Handy–Bessis bounds for the potential −0.5x⁴ + 0.8x³ + 0.8x on −2 < x < 2

A particle is held in −2 < x < 2 by hard walls, where ψ = 0. It has H = p² + V, with V = −0.5x⁴ + 0.8x³ + 0.8x and ħ = 2m = 1. Bound the lowest level, E₀.

Bounds, including derived ones, are rounded outwards (lower ones down, upper ones up). Widths and widening factors come from the printed numbers.

The lowest state has no node, so μₜ = ∫xᵗψ dx are the moments of a positive measure. For a test function h, (H − E)h = R with
  R = −h″ + (−0.5x⁴ + 0.8x³ + 0.8x − E)h.
At E = E₀, ∫Rψ dx = −σ₋h(−2) − σ₊h(2), where σ₋ = |ψ′| at x = −2 and σ₊ = |ψ′| at x = 2. Taking h = xᵗ gives
  −0.5μₜ₊₄ + 0.8μₜ₊₃ + 0.8μₜ₊₁ − Eμₜ − t(t − 1)μₜ₋₂ + σ₋·(−2)ᵗ + σ₊·2ᵗ = 0
With μ₀ = 1, in terms of E, μ₁, μ₂, μ₃, μ₄ and μ₅,
  σ₊ = 0.5E − 0.4μ₁ + 0.25Eμ₁ − 0.2μ₂ − 0.4μ₃ + 0.05μ₄ + 0.125μ₅
  σ₋ = 0.5E − 0.4μ₁ − 0.25Eμ₁ + 0.2μ₂ − 0.4μ₃ + 0.45μ₄ − 0.125μ₅
  μ₆ = −4 + 8E − 6.4μ₁ − 2Eμ₂ − 4.8μ₃ + 4μ₄ + 1.6μ₅
  μ₇ = −6.4 + 12.8E − 22.24μ₁ + 8Eμ₁ − 6.4μ₂ − 3.2Eμ₂ − 7.68μ₃ − 2Eμ₃ + 1.6μ₄ + 6.56μ₅

Their Hankel matrix must be positive, also when weighted by 4 − x². For instance,
  μ₄μ₆ − μ₅² = −4μ₄ + 8Eμ₄ − 6.4μ₁μ₄ − 2Eμ₂μ₄ − 4.8μ₃μ₄ + 4μ₄² + 1.6μ₄μ₅ − μ₅² ≥ 0
Where that fails, some h has R > 0 and is not negative at a wall, which the integral above forbids at E₀. At E = −3,
  h = −x⁴ + 5x² + 4x + 4.2
  h″ = −12x² + 10
  R = 0.5x⁸ − 0.8x⁷ − 2.5x⁶ + 1.2x⁵ − 1.9x⁴ + 7.36x³ + 30.2x² + 15.36x + 2.6
R is positive for −2 < x < 2, with minimum 0.49 at x ≈ −0.289. As h > 0 too, the local energy E + R/h exceeds E, and E₀ > −3 (Barta).
At E = −1.8,
  h = x⁸ − 10x⁶ + 16x⁴ + 6x³ + 25x² − 16x + 44.3
  h″ = 56x⁶ − 300x⁴ + 192x² + 36x + 50
  R = −0.5x¹² + 0.8x¹¹ + 5x¹⁰ − 7.2x⁹ − 6.2x⁸ + 1.8x⁷ − 81.7x⁶ + 40.8x⁵ + 298.65x⁴ + 66.24x³ − 159.8x² − 29.36x + 29.74
R is positive for −2 < x < 2, with minimum 1.8 at x ≈ −1.56. Also h > 0, so E₀ > −1.8.
At E = −1,
  h = −x⁸ + 8x⁶ − 2.5x⁵ − 13.5x⁴ − 6x² + 43x − 9.9
  h″ = −56x⁶ + 240x⁴ − 50x³ − 162x² − 12
  R = 0.5x¹² − 0.8x¹¹ − 4x¹⁰ + 6.85x⁹ + 3.75x⁸ − 4.4x⁷ + 65x⁶ − 39.6x⁵ − 214.15x⁴ + 37.28x³ + 190.4x² + 35.08x + 2.1
R is positive for −2 < x < 2, with minimum 0.37 at x ≈ −1.22. Here h(−2) = 0.1 and h(2) = 12.1, and h changes sign at x ≈ 0.239 and just inside the wall. Kept only where h < 0, so that hR < 0, the test function is a trial state of energy below E, so E₀ < −1.
The table has the best bounds found as more moments are used, each with an exactly checked h. Diagonalization guides the search for E. The interval's width is relative to the first excitation energy, E₁ − E₀ ≈ 3.05.

moments up to | matrix size | E₀ | width | seconds
x⁴ | 3 | ≥ −16.1 | — | 0.04
x⁶ | 4 | ≥ −9.0 | — | 0.05
x⁸ | 5 | [−2.6, 1.1] | 1.2 | 0.05
x¹⁰ | 6 | [−2.1, 0.2] | 0.75 | 0.06
x¹² | 7 | [−1.71, −1.08] | 0.21 | 0.07
x¹⁴ | 8 | [−1.46, −1.366] | 0.031 | 0.1
x¹⁶ | 9 | [−1.422, −1.376] | 0.015 | 0.1
x²⁰ | 11 | [−1.39664, −1.3957] | 3.1×10⁻⁴ | 0.2
x²⁴ | 13 | [−1.3962757, −1.3962684] | 2.4×10⁻⁶ | 0.2
x²⁸ | 15 | [−1.39627187, −1.39627146] | 1.3×10⁻⁷ | 0.3

With moments up to x¹⁴: leaving out the matrix weighted by 4 − x² widens the interval to [−1.65, −1.366], by a factor of 3.0.

Let E* be the lowest level for V = −0.5x⁴ + 0.4x³ + 0.8x. With test functions h,
  R = −h″ + (−0.5x⁴ + 0.4x³ + 0.8x − E)h
  −0.5μₜ₊₄ + 0.4μₜ₊₃ + 0.8μₜ₊₁ − Eμₜ − t(t − 1)μₜ₋₂ + σ₋·(−2)ᵗ + σ₊·2ᵗ = 0
  σ₊ = 0.5E − 0.4μ₁ + 0.25Eμ₁ − 0.2μ₂ − 0.2μ₃ + 0.15μ₄ + 0.125μ₅
  σ₋ = 0.5E − 0.4μ₁ − 0.25Eμ₁ + 0.2μ₂ − 0.2μ₃ + 0.35μ₄ − 0.125μ₅
  μ₆ = −4 + 8E − 6.4μ₁ − 2Eμ₂ − 1.6μ₃ + 4μ₄ + 0.8μ₅
At E = −2,
  h = −x⁴ + 4x² + 3x + 6.3
  h″ = −12x² + 8
  R = 0.5x⁸ − 0.4x⁷ − 2x⁶ − 0.7x⁵ − 3.95x⁴ + 5.72x³ + 22.4x² + 11.04x + 4.6
R is positive for −2 < x < 2, with minimum 0.93 at x ≈ −1.58. Also h > 0, so E* > −2.
At E = 2,
  h = −x⁴ + 10x² − 23
  h″ = −12x² + 20
  R = 0.5x⁸ − 0.4x⁷ − 5x⁶ + 3.2x⁵ + 13.5x⁴ − 1.2x³ − 8x² − 18.4x + 26
R is positive for −2 < x < 2, with minimum 10 at x ≈ 0.950. Here h(−2) = 1 and h(2) = 1, and h changes sign at x ≈ ±1.89, so E* < 2.
Moments up to x²⁸ put E* in [−0.67444878, −0.67444860], and E* − E₀ in [0.72182268, 0.72182327].